The low levels of HeH₄⁵⁺ as a piece of the triangular lattice

Nuclei 1–5, of charges 1, 1, 1, 2, 1, are fixed in the xy plane at (0,1), (0,3), (1,0), (1,2) and (1,4), with x in units of 0.75 and y in units of 0.75√3. An electron in ℝ³, at distances r₁, …, r₅ from them, has H = −½Δ − 1/r₁ − 1/r₂ − 1/r₃ − 2/r₄ − 1/r₅ in atomic units. Which levels lie below −2, and in what order?

Bounds are rounded outwards (lower ones down, upper ones up). Gaps come from the printed bounds.

The point group C₂v makes the sites within {1,2} and {3,5} equivalent. Its 4 symmetry sectors are named here by a function that belongs to each, about the centroid, (s) being the invariant one. The second level of (s) is called 2(s). One s orbital on each of the 5 sites spans 3×(s) and 2×(y), and the 15 p orbitals span 5×(s), 5×(y), 3×(z) and 2×(yz).

The table gives the distances Rᵢⱼ and, from their unrounded values, the potential of the other charges Zⱼ and ⟨H⟩ (rounded up) in each nucleus's own 1s orbital.
site | to 1 | to 2 | to 3 | to 4 | to 5 | Σ Zⱼ/Rᵢⱼ | 1s energy
1 | 0 | 2.60 | 1.5 | 1.5 | 3.97 | 2.64 | −2.87
3 | 1.5 | 3.97 | 0 | 2.60 | 5.20 | 1.88 | −2.28
4 | 1.5 | 1.5 | 2.60 | 0 | 2.60 | 2.10 | −4.08

By Birman–Schwinger, the levels below −(2)²/2 are as many as the eigenvalues above 2 of Σ ZᵢPᵢₙ/n, where Zᵢ is site i's charge and Pᵢₙ projects on its shell n of Sturmians (hydrogen orbitals with exponent 2) in the inner product of −½Δ + 2. Past shell N, replacing 1/n by 0 can only lower that count, and by 1/(N+1) only raise it. The larger count is finite once 6/(N+1) < 2, from N = 3 on. Interval arithmetic gives these numbers of levels in each sector, and of states in all:
N | (s) | (y) | (z) | others | states | time
2 | ≥1 | ≥0 | ≥0 | ≥0 | ≥1 | 6 ms
3 | 1–5 | 1–3 | 0–1 | 0 | 2–9 | 20 ms
4 | 2–3 | 1–2 | 0–1 | 0 | 3–6 | 20 ms
6 | 3 | 1 | 1 | 0 | 5 | 50 ms
So exactly 5 states, not counting spin, lie below −2.

Moving the exponent from 2 until a count changes encloses each level E.
level | N=4 (80 ms) | N=8 (0.3 s) | N=12 (2.6 s) | functions | last gap/(−E)
1(s) | [−4.42, −3.62] | [−4.18, −4.07] | [−4.149, −4.112] | 931 | 0.9%
2(s) | [−2.88, −2.10] | [−2.635, −2.538] | [−2.614, −2.587] | 931 | 1%
3(s) | [−2.36, −1.83] | [−2.220, −2.184] | [−2.2127, −2.2052] | 931 | 0.3%
1(y) | [−3.02, −2.43] | [−2.882, −2.840] | [−2.8732, −2.8638] | 889 | 0.3%
1(z) | [−2.20, −1.87] | [−2.142, −2.127] | [−2.1392, −2.1370] | 733 | 0.1%
Of 7 pairs of levels in different sectors, these columns order 4, 7 and 7. N = 12 proves 1(s) < 1(y) < 2(s) < 3(s) < 1(z).

The first excitation, to 1(y), costs between 1.23 and 1.29.

With all lengths times 2, N = 12 gives 1(s) in [−3.12, −2.96], 1(y) in [−1.857, −1.833], 2(s) in [−1.844, −1.804], 3(s) in [−1.507, −1.481] and 1(z) in [−1.4695, −1.4606]. These enclosures don't show that any pair changes order.